Delsarte–Yudin bounds for 9 pure states on ℂP⁶ with the frame potential (1 − r²)³

N = 9 pure states of a system with 7 levels act as classical particles. Unit vectors x and y have the distance r = √(1 − |⟨x,y⟩|²). The energy E sums (1 − r²)³ over all 36 pairs, and E₀ is its minimum.

Bounds are rounded outwards (lower ones down, upper ones up). Gaps come from the printed bounds.

With t = |⟨x,y⟩|², a pair has f(t) = t³. The zonal polynomials of ℂP⁶ are P₁ = (7t − 1)/6, P₂ = (36t² − 16t + 1)/21, P₃ = (165t³ − 135t² + 27t − 1)/56, P₄ = (715t⁴ − 880t³ + 330t² − 40t + 1)/126, … By the addition theorem, each structure factor S_k = 1 + (2/9) Σ_pairs P_k(t) is a sum of squares. For h = Σ c_k P_k,
E = 40.5 c₀ − 4.5 h(1) + Σ_pairs (f − h) + 4.5 Σ_(k≥1) c_k S_k,
so E₀ ≥ 40.5 c₀ − 4.5 h(1) if h ≤ f and c₁, c₂, … ≥ 0.

Where should h touch f? The uniform moments are ⟨t^j⟩ = 1/7, 1/28, … If S₁ to S_m vanished, a particle's 8 partners would have Σ t^j = 9⟨t^j⟩ − 1 = 2/7, −19/28, … up to j = m. Rule m, the Gauss or Radau quadrature for these sums, puts w partners at each root t of a polynomial. As f's derivatives are nonnegative, its Hermite interpolant there is an h ≤ f. Each has c_k ≥ 0, and proves E₀ ≥ 4.5 Σ w f. The last column is the rule's own 1 + Σ w P_(m+1)(t), which no real configuration can make negative. All entries are calculated from the unrounded t and w.
m | polynomial | t (w) | f(t) | lower bound | S_(m+1)
1 | 28t − 1 | 1/28 (8) | 4.555×10⁻⁵ | 0.001639 | 1.2
At m = 2, the rule has a root outside (0, 1). Rule 1 has S₃ = 0.97, S₄ = 1.0, S₅ = 1.0, S₆ = 0.99, S₇ = 1.0, and nothing negative up to k = 12, so by duality those degrees add nothing.

The tangent at t = 0.036 is, to 7 decimals,
h = 0.0000467 + 0.003888(t − 0.036)
= −0.0000933 + 0.003888t
= 0.0004621 + 0.0033326 P₁.
Here f − h = (t − 0.036)² f⁽²⁾(ξ)/2 ≥ 0, h(1) = 0.0037947 and E₀ ≥ 0.00163.

The best of 1000 numerical descents has, numerically, 2 kinds of site (6 + 3). Its pairs lie at t = 0.032 (×12), 0.038 (×12), 0.041 (×6), 0.042 (×3), 0.046 (×3), where f = 3.400×10⁻⁵, 5.344×10⁻⁵, 6.672×10⁻⁵, 7.265×10⁻⁵, 9.457×10⁻⁵ (at the unrounded t). Its verified energy gives 0.001639 ≤ E₀ ≤ 0.001952. Relative to the upper bound, the gap is 16% at degree 1.

Of the remaining gap of 0.000313, Σ (f − h) supplies 25.9% (all shares are uncertified, and from unrounded values). Here the trial's pairs are assigned to the relaxed optimum's nearest shell in t:
r | partners, relaxed | partners, trial | share of gap
0.982 | 8.00 | 8 | 25.9%
The S_k supply 74.1%. Forbidding P_k at degree 1 adds the last column to the relative gap. A 0 means zero within the solvers' tolerance.
k | c_k | relaxed S_k | trial S_k | share of gap | loss
1 | 0.00328 | 0 | 0.016 | 74.1% | 84%

No slack term can exceed the gap, so a ground state has every r ≥ 0.95 (by interval bounds on the last f − h; the trial's least is 0.977) and S₁ ≤ 0.000313/(4.5c₁) ≤ 0.022.